Zero-point isotope shift between ³²S¹H and ³⁴S¹H

The ²Π state of ³²S¹H, not rotating and with electron spin ignored, is modelled in cm⁻¹ on the whole line by

H = −49.86407 d²/dx² + V, V = 36700y² − 1200y³ + 1700y⁴ − 700y⁵, y = 1 − e⁻ˣ < 1.

Here x = 1.7(r − 1.341) for a bond length r in Å, and the reduced mass 0.9770271 u gives the kinetic coefficient K = 49.86407. V was fitted to CCSD(T)/def2-TZVPP energies from 1.07 to 1.92 Å (rms error 8 cm⁻¹ about its unrounded minimum) and made to keep a single well outside that range; the rounded numbers define H.

For ³⁴S¹H (reduced mass 0.9787845 u) V is the same and K = 49.77454. With E(K) the lowest eigenvalue, bound Δ = E(49.86407) − E(49.77454), and the rms spread of r in ³²S¹H. All claims are about this model, not about experiment.

Bounds, including derived ones and any figure marked "at least", are rounded outwards (lower ones down, upper ones up). Percentages of Δ come from the printed bounds, and ⟨V⟩ is the printed upper bound less the kinetic energy.

Sturm's theorem gives V ≥ 36453(y − 0.00012)² − 0.08, a Morse curve, so at each K used below

E(K) ≥ 0.99988√(36453K) − K/4 − 0.08.

This is 1335.51 for ³²S¹H and 1334.32 for ³⁴S¹H. The state exp(−px − be⁻ˣ) has kinetic energy Kp/2. For ³²S¹H, p = 26.67 and b = 27.2 give 664.9374 and ⟨V⟩ ≈ 676.6616, so E ≤ 1341.5990, with energy variance 108.2. For ³⁴S¹H, p = 26.67 and b = 27.2 give 663.7435 and ⟨V⟩ ≈ 676.6616, so E ≤ 1340.4051, with energy variance 117.8. From V ≥ 36400y², the next levels are at least 3929 and 3926. Temple's inequality subtracts 108.2/2587.4 and 117.8/2585.6, leaving the lower bounds 1341.5571 and 1340.3595.

Subtracting gives −5 ≤ Δ ≤ 8 with the Morse bound, which does not even fix the sign. But H is linear in K, so E(K) is concave, and the slope Δ/0.08953 lies between those of chords reaching a distance h further out on either side, to fictitious masses. Errors in E are then multiplied by 0.08953/h, while curvature costs more as h grows. With h = 7, the Morse formula gives E(56.86407) ≥ 1425.27 and E(42.77454) ≥ 1237.77, so

(1425.27 − 1341.599)/7 ≤ Δ/0.08953 ≤ (1340.4051 − 1237.77)/7, or 1.07 ≤ Δ ≤ 1.32.

The table repeats this with three grades of bound on E, each also calculated at the fictitious masses. The last multiplies the trial state by a sextic in y (7 ms per mass), which gives [1341.587927, 1341.587928] and [1340.393043, 1340.393044] for the two real ones.

Δ from | Morse | Temple | Temple, 7 functions
subtraction | [−5, 8] | [1.152, 1.240] | [1.194883, 1.194885]
h = 20 | [1.05, 1.38] | [1.09, 1.36] | [1.09, 1.36]
h = 7 | [1.07, 1.32] | [1.153, 1.242] | [1.154, 1.242]
h = 2 | [0.90, 1.48] | [1.180, 1.210] | [1.182, 1.208]
h = 0.5 | [0.0, 2.3] | [1.184, 1.206] | [1.1913, 1.1985]
h = 0.1 | [−5, 7] | [1.157, 1.233] | [1.1937, 1.1961]

With the Morse bound, chords at h = 7 narrow the width from 1090% of Δ to 21%. With Temple's, chords at h = 0.5 narrow the width from 7.4% of Δ to 1.8%. With 7 functions, subtraction (0.00017% of Δ) beats the best chords (0.20%, at h = 0.1). The table's best ends give 1.194883 ≤ Δ ≤ 1.194885 cm⁻¹. The harmonic rule √36700·(√49.86407 − √49.77454) = 1.21499 is too high by at least 0.020; less the Morse term 0.08953/4 it is 1.19261, too low by at least 0.0022.

The slope dE/dK is ⟨−d²/dx²⟩. Chords to K = 49.86407 ± 0.05, with 11 functions, put it between 13.3366 and 13.3435, so Heisenberg's inequality gives Var x ≥ 1/(4·13.3435). In the other direction, the sum rule Σₙ(Eₙ − E₀)|x₀ₙ|² = 49.86407 gives Var x ≤ 49.86407/(E₁ − E₀). From V ≥ 36500(y − 0.0005)² − 2, E₂ ≥ 6428, and Lehmann's method with 10 functions proves E₁ − E₀ ≥ 2607.34. Dividing by the scale 1.7 Å⁻¹, the rms spread of r in ³²S¹H lies in [8.051, 8.135] pm. A grid solution has 8.093 pm, with 2.0% of the sum rule beyond n = 1 (both uncertified). The harmonic value 7.9858 pm is too low by at least 0.065 pm.

Gaps and ratios use the printed bounds unless stated. Intermediate decimals and uncertified values are each rounded from full precision.